Ten s and d bosons between the U(5) and SU(3) limits: the lowest L = 8 level

In the interacting boson model of a nucleus, ten bosons occupy one s and five d states. With n_d the number of d bosons, d̃_m = (−1)^m d_(−m) and T_k = [d† × d̃] coupled to rank k,
H = 8 n_d − Q·Q + n_d², Q = d†s + s†d̃ − (√7/2) T₂,
in units of the quadrupole strength. Bound E, the lowest energy with angular momentum L = 8.

After allowing for any numerical error, bounds are rounded outwards (lower ones down, upper ones up), and gaps come from the printed numbers. In the pair matrices, diagonal elements are rounded down, and the others away from zero.

Q is a generator of SU(3), and Q·Q = C/2 − 3L(L + 1)/8, with the Casimir C = λ² + μ² + λμ + 3λ + 3μ. So at L = 8, H = f − 0.5 C, with f = 8 n_d + n_d² + 27, and E is at least the sum of the parts' minima. This L allows the d-boson seniorities τ = 4, 5, 6, 7, 8, … with n_d = τ, τ + 2, …, and f is least at n_d = 4, τ = 4. With C ≤ 20·23 (at λ = 20, μ = 0), E ≥ 75 − 230 ≥ −155.00.

H is also a sum over 45 pairs, once one-body terms are shared among 9 partners. On the pair states (s², d²) of spin 0, (sd, d²) of spin 2 and d² of spin 4, the pair Hamiltonian, rounded so that its lowest eigenvalues can only fall, is [−1.1112, −4.4722; −4.4722, −0.1112], [−1.8612, 3.7417; 3.7417, 4.1388] and 2.3888, with lowest eigenvalues ≥ −5.1113, −3.6571 and 2.3888. So E ≥ 45·(−5.1113) ≥ −230.01. Fixing ⟨L·L⟩ = 72 gives −115.58. That optimum is no state, since its unrounded moments give Var(n_d) ≈ −10.

Squares of one-body operators can't be negative, so they can be subtracted from H first, as can any multiple of L·L − 72, which vanishes in this sector. The best choice, rounded, is 0.388 (n_d − 5.79)² + 0.6104 (L·L − 72). The pair matrices become [−0.4236, −4.4722; −4.4722, 7.2236], [−1.1244, 3.7417; 3.7417, 7.8112] and −2.4844, with lowest eigenvalues ≥ −2.484, −2.4843 and −2.4844. So E ≥ 45·(−2.4844) ≥ −111.80. Unrounded, the bound is −111.79. Reoptimized, it falls to −114.65 without the squares in n_d, while any other one kind can be left out to these digits.

The lowest L = 8 states of the three symmetry limits, and diagonalization (86 states), give upper bounds. The relaxations' moments are uncertified.
source | bound on E | ⟨n_d⟩ | ⟨n_d²⟩ | ⟨Q·Q⟩
U(5) vibrator | ≤ −46.99 | 4.00 | 16.00 | 95.00
O(6) γ-soft rotor | ≤ −62.27 | 5.36 | 30.45 | 135.64
SU(3) rotor | ≤ −97.34 | 6.95 | 50.08 | 203.00
diagonalization | ≤ −111.11 | 5.71 | 34.13 | 190.90
with squares (30 ms) | ≥ −111.79 | 5.79 | 33.54 | 191.65
pairs and L·L (20 ms) | ≥ −115.58 | 6.27 | 29.16 | 194.91
So −111.79 ≤ E ≤ −111.11, with the lower bound from the unrounded squares, which aren't printed. Relative to the quadrupole energy 190.90, the gaps are 23% for the separate Casimirs, 2.3% for pairs with ⟨L·L⟩ fixed and 0.36% with squares.

Two lower bounds and the upper bound, for even L up to 8:
L | Casimirs | with squares | E ≤
0 | −230.00 | −155.26 | −154.00
2 | −218.75 | −151.68 | −150.49
4 | −202.50 | −143.29 | −142.23
6 | −181.25 | −130.02 | −129.15
8 | −155.00 | −111.79 | −111.11
E(2) − E(0) lies between 2.32 and 4.77, and the ratio [E(4) − E(0)]/[E(2) − E(0)] between 2.50 and 5.08, which excludes a harmonic vibrator's 2.